A moment hierarchy for spins 2 on a rhombicosidodecahedron

All 60 sites have spin s = 2. H = Σ J Sᵢ·Sⱼ over 120 bonds:
J = 1 on the path 1–2–…–60, 1–3, 1–48, 1–60, 2–5, 2–46, 3–59, 4–6, 4–18, 5–8, 6–17, 7–9, 7–11, 8–45, 9–44, 10–12, 10–38, 11–14, 12–37, 13–15, 13–35, 14–17, 15–34, 16–18, 16–20, 19–21, 19–59, 20–23, 21–58, 22–24, 22–26, 23–34, 24–33, 25–27, 25–29, 26–57, 27–55, 28–30, 28–53, 29–32, 30–52, 31–36, 31–39, 32–36, 33–35, 37–39, 38–41, 40–42, 40–52, 41–44, 42–51, 43–45, 43–47, 46–48, 47–50, 49–54, 49–56, 50–54, 51–53, 55–57, 56–60, 58–60
It has 8.7×10⁴¹ states and 120 site symmetries. Enclose its ground-state energy E₀.

Bounds are rounded outwards (lower ones down, upper ones up), and μ is rounded up. Gaps and percentages come from the printed bounds.

Luttinger–Tisza. The matrix J has det(x − J) = x⁶(x + 1)⁴(x − 1)⁴(x − 4)(x² − 5)⁴(x² + 3x + 1)⁸(x² − 5x + 5)³(x³ − x² − 7x + 4)⁵. Its lowest eigenvalue is about −2.6180 (8-fold), so J + μ ⪰ 0 for μ = 2.619. Then H + ½Σ μSᵢ² is a sum of squares, and E₀ ≥ −½Σ μ s(s+1) = −½(60×2.619×6) ≥ −471.42. With s² instead, unentangled states have ⟨H⟩ ≥ −314.28.

Or split H into solvable pieces and their symmetry images, and add up the minima. S(A) sums the spins on the sites A:
  0.5 S₁·S(48,60) ≥ −0.5×2×(4 + 1) = −5 [60 images]
  0.5 S(1,2,3)² ≥ 0 [20 images]
Pairs in several pieces get their full J: 2×0.5 = 1 on 1–48 (and pairs equivalent by symmetry). Subtract the squares' s(s+1) terms, 30×6 = 180. So E₀ ≥ −60×5 − 180 = −480.

Matrix-product states of spin 0 keeping 10, 30, 100 and 300 multiplets (780 s) certify E₀ ≤ −306.32, −328.83, −342.07 and −348.20. From below, minimize ⟨H⟩ over moments that obey ⟨O†O⟩ ≥ 0 for O in a growing span of operators, and two commutator conditions that any ground state meets. Quadratics are Sᵢ·Sⱼ, Sᵢ×Sⱼ and the symmetric traceless tensors SᵢᵃSⱼᵇ (also with i = j). Gaps are relative to the best trial energy, −348.20:
  the identity and the 60 spins, which is Luttinger–Tisza with the best μ (23 moments, <0.1 s): E₀ ≥ −471.25, gap 35%
  + quadratics on the 120 bonds (330 moments, 0.7 s): E₀ ≥ −381.27, gap 9.5%
  + quadratics on 360 pairs within distance 2 (1814 moments, 20 s): E₀ ≥ −379.51, gap 9.0%
  + ⟨[H, Sᵢ·Sⱼ×Sₖ]⟩ = 0 on connected sites (1814 moments, 16 s): no gain at this precision
  + ⟨[O†, [H, O]]⟩ ≥ 0 on bonds (1814 moments, 17 s): E₀ ≥ −379.42, gap 9.0%
So −6.324 ≤ E₀/60 ≤ −5.803. Entanglement gains at least −314.28 + 348.2 = 33.92, and the enclosure's width, 31.22, is 92% of that.

The quadratics gain 91.74 in reaching −379.51. That bound falls to −389.77 (11% of the gain lost) without Sᵢ·Sⱼ, falls to −459.21 (87% of the gain lost) without Sᵢ×Sⱼ and barely changes without the tensors.

Uncertified mean ⟨Sᵢ·Sⱼ⟩ in the last relaxation (trial state in brackets), for 810 of the 1770 pairs:
  distance 1: −2.42 (−2.29) on 60 pairs like 1–2, −3.91 (−3.51) on 60 pairs like 1–48
  distance 2: 1.24 (0.96) on 120 pairs like 1–4, 1.97 (1.92) on 60 pairs like 1–46, 1.24 (1.10) on 60 pairs like 1–49
  distance 3: −2.27 (−1.57) on 30 pairs like 1–6, −0.16 (−0.005) on 120 pairs like 1–8
  distance 4: 1.76 (1.09) on 120 pairs like 1–7
  distance 5: 0.78 (0.58) on 120 pairs like 1–10
  distance 6: −0.12 (−0.17) on 60 pairs like 1–12
The pieces' gap of 38% arises as the trial state's unrounded correlations give 0.5 S₁·S(48,60) ≈ −3.5 against −5 and 0.5 S(1,2,3)² ≈ 2.1 against 0.

With ⟨H⟩ at most the trial energy, quadratics and commutators certify that in any ground state ⟨Sᵢ·Sⱼ⟩, averaged over the 60 pairs like 1–2, is in [−2.67, −1.66], out of [−6, 4]. Likewise S(S+1) ≤ 604.6, so the total spin is at most 24.